Density-matrix conditions for a seven-site cluster with 12 bonds in the Hubbard model

The seven sites have one orbital each, and the 12 bonds are 1–2–3–4–5, 1–3, 1–4, 2–4, 2–5, 2–7, 3–5, 3–7 and 4–6. The Hamiltonian is H = −t Σ hᵢⱼ + U Σ nᵢ↑nᵢ↓, where hᵢⱼ = Σσ (c†ᵢσ cⱼσ + h.c.) hops along a bond. Here t = 1 and U = 8, so energies are in units of t.

We bound E₀, the lowest energy of this finite lattice model with four electrons and any spin, by minimizing ⟨H⟩ under conditions that every two-electron density matrix obeys. The dual solutions are verified in interval arithmetic.

Bounds are rounded outwards (lower ones down, upper ones up). Gaps, gains and their percentages come from the printed numbers.

The one-electron levels are −3.946, −0.748, 0 (twice), 1, 1.694 and 2, so four free electrons close a shell below a gap of 0.748. The best determinant found, with Sᶻ = 1, gives E₀ ≤ −6.428 and a Lanczos vector of spin 0 over 441 determinants gives E₀ ≤ −7.321, a correlation energy of 0.893.

Averaged over spin rotations and the four permutations of the sites that preserve H, the one- and two-electron density matrices have 287 distinct entries, which fix ⟨H⟩ and are tied by ⟨Σnᵢ⟩ = 4 and ⟨c†c(Σnᵢ − 4)⟩ = 0. Condition D asks for ⟨A†A⟩ ≥ 0 for every combination A of products cc, which gives blocks of 28 singlet and 21 triplet pairs. Alone, it lets all 6 electron pairs take the ground state of two electrons with the one-body terms divided by 3. That energy is at least −2.1983 for a singlet and −1.5647 for a triplet, so E₀ ≥ 6×(−2.1983) = −13.1898. This puts 3.61 electrons in one orbital.

Q does the same for c†c†, and G for c†c less a constant, with 49 charge and 49 spin operators. T1 and T2 ask for ⟨A†A + AA†⟩ ≥ 0 with A made of ccc or of c†cc, in which three-electron terms cancel; T2 has 343 spin-½ and 147 spin-3/2 operators. Symmetry splits the blocks further.

conditions | largest block | seconds | E₀ ≥ | gap/correlation energy
DQ | 17 | 0.1 | −8.193 | 98%
DG | 27 | 0.2 | −7.559 | 27%
DQG | 27 | 0.2 | −7.532 | 24%
DQG + T1 | 50 | 0.4 | −7.495 | 19%
DQG + T2 terms within a bond | 38 | 0.2 | −7.527 | 23%
DQG + T2 terms on any two sites | 71 | 0.4 | −7.510 | 21%
DQG + T1 + T2 | 155 | 2.1 | −7.376 | 6.2%

The optima found violate the missing conditions by these lowest eigenvalues, for A with a unit vector of coefficients over distinct products of spin orbitals.

optimum | Q (singlet, triplet) | G (charge, spin) | T1 (spin ½, 3/2) | T2 (spin ½, 3/2)
D | −0.87, −0.87 | −0.42, −3.6 | −0.93, −0.93 | −3.6, −3.6
DQ | imposed | −0.073, −0.16 | −0.066, −0.037 | −0.18, −0.21
DG | −0.025, ≥ 0 | imposed | −0.032, ≥ 0 | −0.062, −0.017
DQG | imposed | imposed | −0.046, ≥ 0 | −0.046, −0.020
DQG + T1 | imposed | imposed | imposed | −0.028, −0.018

A most violated T2 operator at the DQG optimum has 1%, 67% and 32% of its weight on one, two and three sites. Of the 0.156 that T1 and T2 gain together, T1 alone brings 24% and T2 within bonds 3%. Taking one block out of DQG lowers its unrounded bound by 2.849 for D's singlets, 0.380 for G's spin block, 0.051 for G's charge block, 0.027 for Q's singlets and 0.026 for D's triplets, and by under 0.001 for Q's triplets. Some of the uncertified optimal moments compare with the symmetry-averaged trial state's as follows.

moment | DQ | DQG | all five | trial state
⟨n₁⟩ | 0.401 | 0.426 | 0.418 | 0.383
⟨n₂⟩ | 0.543 | 0.505 | 0.498 | 0.491
⟨n₄⟩ | 0.639 | 0.577 | 0.559 | 0.554
⟨n₆⟩ | 0.746 | 0.807 | 0.833 | 0.872
⟨n₇⟩ | 0.727 | 0.754 | 0.777 | 0.826
⟨n₁↑n₁↓⟩ | 0.001 | 0.005 | 0.007 | 0.008
⟨n₂↑n₂↓⟩ | 0.005 | 0.017 | 0.019 | 0.020
⟨n₄↑n₄↓⟩ | 0.008 | 0.020 | 0.024 | 0.027
⟨n₆↑n₆↓⟩ | 0.003 | 0.003 | 0.004 | 0.004
⟨n₇↑n₇↓⟩ | 0.004 | 0.006 | 0.008 | 0.010
⟨h₁₂⟩ | 0.658 | 0.659 | 0.663 | 0.673
⟨h₁₄⟩ | 0.748 | 0.719 | 0.728 | 0.743
⟨h₂₃⟩ | 0.952 | 0.885 | 0.891 | 0.896
⟨h₂₄⟩ | 0.514 | 0.564 | 0.589 | 0.590
⟨h₂₇⟩ | 0.721 | 0.645 | 0.603 | 0.578
⟨S₁·S₂⟩ | −0.073 | −0.056 | −0.056 | −0.055
⟨S₁·S₄⟩ | −0.119 | −0.083 | −0.079 | −0.076
⟨S₂·S₃⟩ | −0.224 | −0.136 | −0.127 | −0.125
⟨S₂·S₄⟩ | −0.061 | −0.047 | −0.049 | −0.048
natural occupation 1 | 1.933 | 1.887 | 1.886 | 1.885
natural occupation 2 | 1.444 | 1.314 | 1.260 | 1.301
natural occupation 3 | 0.349 | 0.492 | 0.604 | 0.662
natural occupation 4 | 0.107 | 0.153 | 0.121 | 0.047

As U varies, the first three rungs give these lower bounds.

U | best determinant | trial spin | E₀ ≤ | DQ | DG | DQG | last gap/correlation energy
−4 | −12.975 | 0 | −13.432 | −26.671 | −13.561 | −13.532 | 22%
1 | −8.7382 | 0 | −8.8258 | −8.900 | −8.8338 | −8.8318 | 6.8%
2 | −8.200 | 0 | −8.418 | −8.629 | −8.451 | −8.445 | 12%
4 | −7.501 | 0 | −7.884 | −8.373 | −7.988 | −7.976 | 24%
8 | −6.428 | 0 | −7.321 | −8.193 | −7.559 | −7.532 | 24%
16 | −5.307 | 0 | −6.840 | −8.081 | −7.234 | −7.187 | 23%